Moments of a positive wave function for a quartic-plus-sextic potential in three dimensions

(a) A particle in three dimensions has H = −∇² + V with V = r⁶ + 2r⁴ (ħ²/2m = 1). E₀ is its lowest energy. Enclose E₀ by the method of Handy and Bessis, with no trial state.
(b) E₀ is its lowest energy with angular momentum ℓ = 1. The rest is as in (a).

Bounds are rounded outwards (lower ones down, upper ones up). Gaps and percentages come from the rounded numbers as printed.

(a) The ground state has no node, so work among radial states. Here ∇²ψ = ψ″ + 2ψ′/r, with weight r².

The lowest eigenfunction ψ is positive, so μₙ = (r²ⁿ e^(−r⁴/4 − r²/2), ψ) are moments of a positive measure; set μ₀ = 1. Moving H onto the test function gives Eμₙ = (H(r²ⁿ e^(−r⁴/4 − r²/2)), ψ), which fixes each next moment.

Eμ₀ = 3μ₀ + 4μ₁ gives μ₁ = (E − 3)/4. Now μ₁ ≥ 0, that is E ≥ 3.

Eμ₁ = −6μ₀ + 7μ₁ + 8μ₂ gives μ₂ = (E² − 10E + 45)/32. By Cauchy–Schwarz, μ₀μ₂ − μ₁² ≥ 0, that is −E² + 2E + 27 ≥ 0. Its real zeros are near −4.29 and 6.2915. It is negative for E ≥ 6.3, so E₀ < 6.3.

Eμ₂ = −20μ₁ + 11μ₂ + 12μ₃ gives μ₃ = (E³ − 21E² + 315E − 975)/384. By Cauchy–Schwarz, μ₁μ₃ − μ₂² ≥ 0, that is −E⁴ + 12E³ + 186E² − 1140E − 225 ≥ 0. Its real zeros are near −11.8, −0.191, 5.3357 and 18.7. It is negative on [3, 5.33], so E₀ > 5.33.

Eμ₃ = −42μ₂ + 15μ₃ + 16μ₄ gives μ₄ = (E⁴ − 36E³ + 1134E² − 10740E + 37305)/6144. By Cauchy–Schwarz, μ₂μ₄ − μ₃² ≥ 0, that is −E⁶ + 30E⁵ + 333E⁴ − 10380E³ + 26505E² − 112050E + 1233675 ≥ 0. Its real zeros are near −19.4, 5.7692, 15.9 and 30.7. It is negative on [5.77, 6.3], so E₀ < 5.77.

So 5.33 ≤ E₀ ≤ 5.77, a gap of 7.9% of the zero-point energy. Numerically (uncertified) E₀ ≈ 5.605. On the same scale the lower bounds 3.00 and 5.33 miss it by 46% and 4.9%, and the upper bounds 6.30 and 5.77 by 12% and 2.9%.

(b) Writing ψ = rYf(r), with Y a spherical harmonic, makes f a radial function in 5 dimensions, with ∇²f = f″ + 4f′/r and weight r⁴.

The lowest eigenfunction f is positive, so μₙ = (r²ⁿ e^(−r⁴/4 − r²/2), f) are moments of a positive measure; set μ₀ = 1. Moving H onto the test function gives Eμₙ = (H(r²ⁿ e^(−r⁴/4 − r²/2)), f), which fixes each next moment.

Eμ₀ = 5μ₀ + 6μ₁ gives μ₁ = (E − 5)/6. Now μ₁ ≥ 0, that is E ≥ 5.

Eμ₁ = −10μ₀ + 9μ₁ + 10μ₂ gives μ₂ = (E² − 14E + 105)/60. By Cauchy–Schwarz, μ₀μ₂ − μ₁² ≥ 0, that is −E² + 4E + 95 ≥ 0. Its real zeros are near −7.95 and 11.950. It is negative for E ≥ 12, so E₀ < 12.

Eμ₂ = −28μ₁ + 13μ₂ + 14μ₃ gives μ₃ = (E³ − 27E² + 567E − 2765)/840. By Cauchy–Schwarz, μ₁μ₃ − μ₂² ≥ 0, that is −E⁴ + 18E³ + 334E² − 3710E − 4025 ≥ 0. Its real zeros are near −16.1, −1.00, 9.9368 and 25.2. It is negative on [5, 9.93], so E₀ > 9.93.

So 9.93 ≤ E₀ ≤ 12.00, a gap of 19% of the height above the bottom of the well. Numerically (uncertified) E₀ ≈ 10.686. On the same scale the lower bounds 5.00 and 9.93 miss it by 53% and 7.1%, and the upper by 12%.